An acceptor in a spherical valence band

The Luttinger parameters are γ₁ = 1 and γ₂ = γ₃ = 0.2. With spin-3/2 matrices J, in effective atomic units, H = 0.75p² − 0.2(p·J)² − 1/r. Enclose E, the lowest level with total angular momentum F = 5/2 and odd parity, in the 3D continuum.

Bounds are rounded outwards (lower ones down, upper ones up), and each ε up to which W ≥ 0 is proved is rounded down. Gaps and percentages come from the printed numbers.

The bands' inverse masses are 0.6 and 1.4. The kinetic energy is ½p·Gp for a 12×12 matrix G, whose symmetric choice has eigenvalues 0.2 (×4), 1.2 (×6) and 2 (×2). The momenta commute, so 0.4iε_abc J_c can be added to G_ab for free, which makes them 0.6 (×10) and 3 (×2).

The kinetic energy is at least 0.3p², and the sector's lowest Coulomb level has n = 2, so E ≥ −1/(2·0.6·2²) ≥ −0.2084. From above, the trial function r e^(−λr) with nℓ = 2p has ⟨H⟩ = 0.54λ² − 0.5λ, and λ = 0.46 gives E ≤ −0.1157.

To prove E ≥ ε, show that H − ε has no negative eigenvalue. For a share t of the kinetic energy, write H − ε = [t(p² + λ²)/2 − 1/r] + W. The bracket is diagonal in the Sturmians, which are Coulomb functions with the common exponent λ and ⟨1/r⟩ = 1. Its entries are tλn − 1, with n = radial nodes + ℓ + 1, so only the first few are negative. W is a sum of squares ‖Xψ‖². Projecting each Xψ on a few Sturmians can only lower it, and leaves a finite matrix (Bazley–Fox).

Take t = 0.59, λ = 0.7 and ε = −0.1446, so that W = ½p·(G − 0.59)p + 0.00005. Drop the last term, which is positive. Let c₁ to c₈ be ψ's coefficients on (nℓ) = 2p, 3p, 4p, 4f, 5p, 5f, 6p, 6f. The bracket is nonnegative on all others, and on these it gives
  −0.174c₁² + 0.239c₂² + 0.652c₃² + 0.652c₄² + 1.065c₅² + 1.065c₆² + 1.478c₇² + 1.478c₈².
Projected on n ≤ 5, the term in p·(G − t)p adds
  0.3369(c₁ + 0.4549c₂ − 0.1142c₃ + 1.124c₄ − 0.2019c₅ + 0.4967c₆ − 0.1068c₇ + 0.2107c₈)²
  + 0.3900(c₂ + 0.4442c₃ − 0.07752c₄ − 0.4438c₅ + 1.092c₆ − 0.2348c₇ + 0.4632c₈)²
  + 0.3613(c₃ − 0.1745c₄ + 0.007665c₅ − 0.002007c₆ − 0.5287c₇ + 1.043c₈)²
  + 0.02234(c₄ + 0.2396c₆ − 0.05371c₈)²
  + 0.006507(c₅ − 0.2618c₆ + (2√7/7)c₇ − (72√7/343)c₈)²
  + 0.01765(c₆ + (√2/3)c₈)²
  + 0.001750(c₇)²
  + 0.01325(c₈)².
The sum has the diagonal 0.163, 0.699, 1.09, 1.11, 1.16, 1.63, 1.61, 1.99. Eliminating c₈ down to c₁ gives the pivots 1.99, 1.58, 1.60, 1.13, 1.10, 0.952, 0.504, 0.014. With no negative pivots, E ≥ −0.1446.

Now every square is projected on n ≤ N + 1. The upper bound is Rayleigh–Ritz's on n ≤ N, with its own λ, and both are checked in interval arithmetic.
N | functions | λ | t | lower | upper | gap/binding | seconds, given λ
2 | 1 | 0.7 | 0.587 | −0.1440 | −0.115 | 0.21 | 0.08
3 | 2 | 0.7 | 0.58 | −0.1429 | −0.115 | 0.20 | 0.08
4 | 4 | 0.7 | 0.57 | −0.14097 | −0.13977 | 0.0086 | 0.08
6 | 8 | 1 | 0.28 | −0.140448 | −0.140307 | 0.0010 | 0.09
8 | 12 | 1 | 0.28 | −0.140377 | −0.140338 | 2.8e-4 | 0.09
11 | 18 | 1.2 | 0.19 | −0.1403556 | −0.1403494 | 4.4e-5 | 0.09
15 | 26 | 1.5 | 0.12 | −0.14035134 | −0.14035041 | 6.6e-6 | 0.1
21 | 38 | 1.5 | 0.12 | −0.140350591 | −0.140350505 | 6.1e-7 | 0.1
The binding energy obeys 0.140350505 ≤ −E ≤ 0.140350591, and relative gaps use its lower end. The earlier lower bounds fall short of the best upper one by 48% (heaviest mass) and 3.0% (the worked projection).

At N = 11 and λ = 1.2, a small t leaves more Sturmians with tλn < 1, and a large t makes W ≥ 0 fail sooner:
t | 1/(tλ) | W ≥ 0 is proved up to ε = | lower
0.02 | 41.7 | −0.0144 | none found
0.05 | 16.7 | −0.0360 | none found
0.1 | 8.33 | −0.0720 | −0.1403575
0.19 | 4.39 | −0.1368 | −0.1403556
0.38 | 2.19 | −0.2736 | −0.274

The best Ritz function's moments (uncertified), with the first trial's in brackets, are ⟨1/r⟩ ≈ 0.281 (0.230), ⟨r⟩ ≈ 4.53 (5.43) and ⟨p²⟩ ≈ 0.379 (0.212). The weights of ℓ = 1 and 3 are 0.8593 and 0.1407.

Other levels, bounded the same way:
sector | level | lower | upper | level − E ≥ | ≤
F = 3/2, even | 1 | −0.58543 | −0.58540 | −0.44508 | −0.44504
F = 3/2, odd | 1 | −0.19693 | −0.19691 | −0.05658 | −0.05655
F = 5/2, even | 1 | −0.08615 | −0.08614 | 0.05420 | 0.05422

Varying a factor on γ₂ and γ₃:
factor | binding at least | at most
0.3 | 0.12401 | 0.12402
0.6 | 0.12729 | 0.12731
0.9 | 0.13591 | 0.13593
1 | 0.14035 | 0.14036